The dipole moment μ_z of quartet TiF from energy bounds alone

TiF has a bond of 1.78 Å, with z pointing from Ti to F. Ĥ is the Coulomb Hamiltonian of 9 electrons (22 more are frozen) in 9 orbitals: 8σ² 3π⁴ 9σ¹ 1δ² of Hartree–Fock (ROHF) in def2-TZVP, and the 3 virtual combinations closest to the MINAO space. Its rounded integrals define a finite-basis problem, not the continuum one. Energies are in mEh, with totals counted from E(ROHF) = −947.941 Eh. The spin-averaged Fock levels are 8σ −603 (93% on F), 3π −579 (96% on F), 9σ −99 (99% on Ti), 1δ −38 (100% on Ti), 4π 223 (97% on Ti) and 10σ 266 (92% on Ti). Percentages are uncertified weights of orbitals on atoms and, below, of vectors in excitations i → a of the ROHF determinant (only the largest are listed).

ψ is the lowest of 1472 ⁴A₂ states (in C₂v), and A is the dipole moment μ_z, Σqz over all charges q, about the centre of nuclear charge (in D). Operators are projected on these states. Enclose ⟨A⟩ in ψ from the concavity of the lowest energy of Ĥ + λA, using a sharp floor under the second level and these trial states, found anew at each λ in fixed orbitals: Ritz vectors in the Hartree–Fock determinant's Krylov spaces. Bounds are rounded outwards. Widths are taken from the printed bounds; other table entries, intermediate steps and diagnostics use unrounded values.

As exceptions, the worked example's bounds on ⟨A⟩, its δ, each λ* and ratios quoted in the text come from the printed numbers. The Ritz bound U is rounded up, and Temple's L down.

Shell by shell, ROHF gives 20.908 (frozen electrons) − 2×5.773 (8σ) − 4×5.800 (3π) + 5.588 (9σ) + 2×2.500 (1δ) ≈ −3.25. A's spectrum lies between A₋ = −7.9 and A₊ = 50.5. With ψ as a trial state, the lowest ⁴A₂ level of Ĥ + λ(A + 3.3) obeys E₀(λ) ≤ E₀(0) + λ(⟨A⟩ + 3.3). So ⟨A⟩ is enclosed by a Ritz bound U ≥ E₀(0) and Temple's L = E − σ²/(β − E) ≤ E₀(±λ), where E and σ are a trial state's mean energy and spread. β is the second level (at λ = 0, 89% 1δ² → 4π²) rounded down, and is proved by an untimed Cholesky factorization after lifting the lowest state. λ is in mEh per D.

Krylov 16 (16 functions) has U = −15.800. At λ = 5, L = −14.5066 − 7.8506²/(54 + 14.5066) ≈ −15.407, so ⟨A⟩ ≥ −3.3 + (−15.407 + 15.800)/5 ≈ −3.23. At λ = −5, L = −18.5867 − 11.318²/(51 + 18.5867) ≈ −20.428, so ⟨A⟩ ≤ −3.3 + (−15.800 + 20.428)/5 ≈ −2.37.
λ | E | σ | β | L | ⟨A⟩
−20 | −38.057 | 18.2 | 32 | −42.773 | ≤ −1.95
−10 | −23.084 | 14.8 | 46 | −26.264 | ≤ −2.25
−5 | −18.587 | 11.3 | 51 | −20.428 | ≤ −2.37
−2 | −16.724 | 8.98 | 53 | −17.880 | ≤ −2.26
−1 | −16.232 | 8.30 | 53 | −17.227 | ≤ −1.87
0 | −15.800 | 7.74 | 54 | −16.659 | –
1 | −15.428 | 7.34 | 54 | −16.204 | ≥ −3.71
2 | −15.113 | 7.14 | 54 | −15.851 | ≥ −3.33
5 | −14.507 | 7.85 | 54 | −15.407 | ≥ −3.23
10 | −14.640 | 11.8 | 54 | −16.660 | ≥ −3.39
20 | −19.516 | 16.1 | 49 | −23.320 | ≥ −3.68

Summed over excited states, the uncertified curvature −E₀″(0) is χ = 2×1.14²/191 (96% 9σ → 10σ) + 2×1.34²/502 (29% 8σ → 10σ) + 2×2.57²/563 (37% 8σ 1δ² → 4π² 10σ) + 2×1.32²/565 (33% 8σ → 10σ) + … ≈ 0.0632. If the uncertainty δ = U − L(0) = 0.859 and χ stayed constant, ±λ would give a width of 2δ/λ + χλ, which is least, 0.66, at λ* = √(1.718/0.0632) ≈ 5.2. Of the actual 0.86, rounding aside, about 61% comes from the errors of L, 37% from curvature and the rest from the error of U.

For each trial space, trying round λ in a range set by λ*, the excitation gap and A's spread, and with the width in units of 0.356, the distance from ROHF's −3.251 to the uncertified true −2.895:
trial | dimension | ms each | δ | λ* | best λ tried | lower | upper | width
ROHF | 1 | <0.1 | 240 | 87 | ±20 | A₋ | 25 | 92
Krylov 2 | 2 | 4 | 69 | 47 | 20, −10 | −8 | 11 | 53
Krylov 4 | 4 | 6 | 44 | 37 | 10, −20 | −7 | 5 | 34
Krylov 6 | 6 | 8 | 50 | 40 | ±20 | −7.9 | 0.0 | 22
Krylov 8 | 8 | 10 | 49 | 39 | ±20 | −7.7 | −0.2 | 21
Krylov 12 | 12 | 15 | 11 | 19 | ±20 | −3.7 | −1.6 | 5.9
Krylov 16 | 16 | 19 | 0.86 | 5.2 | ±5 | −3.23 | −2.37 | 2.4
Krylov 24 | 24 | 27 | 0.0014 | 0.21 | ±0.2 | −2.909 | −2.881 | 0.079

From Krylov 16 to Krylov 24, δ shrinks 610-fold and the width 31-fold. The ROHF value, −3.2507, is first excluded by Krylov 16, and Krylov 24 proves that correlation in this space raises ⟨A⟩ by 0.341 to 0.370 D. ⟨A⟩ is negative, as Krylov 8 is the first to prove, so that the F end is the negative one. Of the uncertified shift, 0.356, changes of occupation (chiefly 8σ −0.006, 3π −0.008, 1δ −0.195, 4π +0.203 and 10σ +0.007) supply 0.088. The other 0.268 is off-diagonal, A_pq times the density matrix, with its largest terms from 3π–4π (4×1.17×0.0283 ≈ 0.13) and 8σ–10σ (2×1.89×0.0339 ≈ 0.13).

Varying Ti–F, with new orbitals but λ kept near its best value above, Krylov 24 gives:
Ti–F | ROHF value | β − U | δ | λ | lower | upper
1.60 Å | −2.24 | 98 | 0.00073 | ±0.2 | −1.769 | −1.749
1.78 Å | −3.25 | 70 | 0.0014 | ±0.2 | −2.909 | −2.881
2.00 Å | −4.45 | 43 | 0.012 | ±0.5 | −4.301 | −4.203
2.10 Å | −5 | 35 | 0.025 | 0.5, −1 | −4.95 | −4.78

So ⟨A⟩ falls at each step from 1.60 Å to 2.10 Å.